Weighted cluster bounds for the Kondo lattice model on the sawtooth chain at n = 1

Spin-½ electrons move on an infinite one-dimensional lattice with sites A and B in each cell. Each site i also has a localized spin ½, labelled i′. Each cell's bonds, with the far end's cell offset in brackets, are of two types:
  α (base): A–A(1), with t = 1
  β (teeth): A–B, B–A(1), with t = 1.4
Coordination numbers are 4 for A, and 2 for B.

  H = −Σ_bonds t T_ij + Σ_sites J_K S_i·S_i′,

with T_ij = Σ_σ (c†_iσ c_jσ + h.c.), n_i = n_i↑ + n_i↓ and S_i the spin at i. Here J_K = 2. There is n = 1 electron per site, and e is the ground-state energy per site. How well do clusters of 2 to 5 sites, and stars, bound e from below?

Bounds are rounded outwards (lower ones down, upper ones up), and levels are rounded down unless marked “about”. Unless stated otherwise, gaps and percentages come from the printed numbers.

Single bonds. Sharing each site's terms equally among its bonds writes H as a sum of two-site operators h.
  α, 1 per cell (1 = A, 2 = A): h = −T_12 + 0.5(S_1·S_1′ + S_2·S_2′). With N = 0 to 4 electrons the lowest levels are 0, −0.125 − 0.25√21 ≥ −1.2707, −2.0610, −0.125 − 0.25√21 ≥ −1.2707 and 0.
  β, 2 per cell (1 = A, 2 = B): h = −1.4 T_12 + 0.5 S_1·S_1′ + S_2·S_2′. The levels are 0, −1.8508, −2.8999, −1.8508 and 0.
The minima add, so e ≥ [−2.061 + 2 × (−2.8999)]/2 = −3.9304.

Stars. Give each site its own terms and half of each of its bonds. Its neighbours then enter through a single orbital 2, with hopping ½√(Σt²).
  A: Σt² = 2 × 1² + 2 × 1.4², so h = −√1.48 T_12 + 2 S_1·S_1′, with lowest levels 0, −0.75 − 0.05√817 ≥ −2.1792, −2.6683, −0.75 − 0.05√817 ≥ −2.1792 and 0 for N = 0 to 4.
  B: Σt² = 2 × 1.4², so h = −√0.98 T_12 + 2 S_1·S_1′, with lowest levels 0, −0.75 − 0.05√617 ≥ −1.9920, −2.2915, −0.75 − 0.05√617 ≥ −1.9920 and 0 for N = 0 to 4.
So e ≥ [−2.6683 − 2.2915]/2 = −2.4799.

Upper bounds come from trial states. Uncorrelated sites, filled at random so as to minimize just the on-site terms, have energy −1.5. A Fermi sea among frozen local spins (a net spin of 0.04 per site) gives e ≤ −2.0320. Matrix-product states of bond dimension 16, 40 and 100 give e ≤ −2.2887, −2.2949 and −2.2950. A gap is the distance from a lower bound to −2.2950, relative to the energy −1.5 + 2.2950 = 0.7950 gained over the uncorrelated sites.

Anderson's clusters. Averaging a ground state over the lattice's symmetries keeps its energy and gives equivalent terms equal means. So if a cluster operator h has the same total coefficient, for each type of term, as one cell of H − μ Σ n_i, then 2e − 2μ = ⟨h⟩, which is at least the lowest level λ of h over all sectors of particle number and Sᶻ. Each bound has its own best μ, and a cluster's means refer to a mixture of the lowest states of h with the right density. The table gives the lower bound on e when each total is shared equally, and when the shares are optimized. Sites are named by position, so B1 is site B of cell 1.
row | sites | shape | bonds | largest sector | equal weights | optimized | gap | seconds
(a) | A0 B0 A1 | triangle | 1α 2β | 56 | −2.5742 | −2.5742 | 35% | <0.1
(b) | A0 B0 A1 B1 | triangle, one dangling site | 1α 3β | 346 | −2.6084 | −2.4796 | 23% | 0.7
(c) | A0 B0 A1 B1 A2 | two triangles | 2α 4β | 2252 | −2.4606 | −2.3550 | 7.5% | 2
With equal weights (b) loses to some smaller cluster.

Number the sites as listed, from 1. Row (b) has bonds α 13, β 12 23 34. Its optimized weights, at μ = 0.46, round to
  h = −T_13 − 0.95 T_12 − 1.39 T_23 − 0.46 T_34 + 0.13 S_1·S_1′ + 1.87 S_3·S_3′ + 2 S_2·S_2′ − 0.33 n_1 − 0.13 n_3 − 0.49 n_2 + 0.03 n_4.
With 0, 1, 2, … electrons the lowest levels are about 0.00, −3.48, −5.64, −5.883, −5.879, −5.874, −5.59, −4.18, −1.84. The proved minimum gives e ≥ [−5.8834 + 0.46 × 2]/2 = −2.4817. A separate certificate, not shown, has less rounded coefficients, and its own minimum over all particle numbers gives −2.4796.

Row (c) has bonds α 13 35, β 12 23 34 45. In its certificate, at μ = 0.37, h is the sum over rows of the coefficient times the average of the operators.
operators | equal share | mean at equal shares (uncertified) | optimized coefficient, rounded
T_ij on β bonds, total −2.8:
  T_12, T_45 | 1/2 | 1.04 | −0.85
  T_23, T_34 | 1/2 | 0.87 | −1.95
S_i·S_i′ on A, total 2:
  S_1·S_1′, S_5·S_5′ | 2/3 | −0.46 | 0.12
  S_3·S_3′ | 1/3 | −0.31 | 1.88
n_i on A, total −0.37:
  n_1, n_5 | 2/3 | 1.00 | −0.18
  n_3 | 1/3 | 0.92 | −0.19
The terms that leave no choice add −(T_13 + T_35)/2 + 2(S_2·S_2′ + S_4·S_4′)/2 − 0.37(n_2 + n_4)/2.
The levels are about 0.00, −2.74, −4.17, −5.18, −5.450, −5.450, −5.40, −5.27, −4.52, −3.65, −1.48. The proved minimum gives e ≥ [−5.4503 + 0.37 × 2]/2 ≥ −2.3552. A separate certificate with less rounded coefficients gives −2.3550. Equal weights let ⟨T_12⟩ exceed ⟨T_23⟩ by 0.17, and the optimum brings both to about 0.92.

Reweighting (c) gains 0.1056, or 64% of its gap at equal weights. By the unrounded bounds of separate runs, reweighting only S_i·S_i′ gives 15% of that gain, only T_ij gives 4% and only n_i gives 2%. Reweighting all but S_i·S_i′ gives 8%, all but T_ij gives 15% and all but n_i gives 99%.

The gap 0.0600 of (c) splits among the terms of H by the difference of their uncertified means:
term | coefficient per site | mean in the bound | in the best trial state | part of the gap
T_ij on α bonds | −0.5 | 0.6265 | 0.4724 | 0.0771
T_ij on β bonds | −1.4 | 0.9199 | 0.8639 | 0.0784
S_i·S_i′ on A | 1 | −0.3289 | −0.3897 | −0.0608
S_i·S_i′ on B | 1 | −0.4249 | −0.4598 | −0.0349
These approximate parts add up to 0.0598.

Result: −2.3550 ≤ e ≤ −2.2950, a gap of 7.5%. The lower bound comes from the separate certificate for row (c). The best mean-field energy found, −2.0320, is too high by 0.2630 to 0.3230.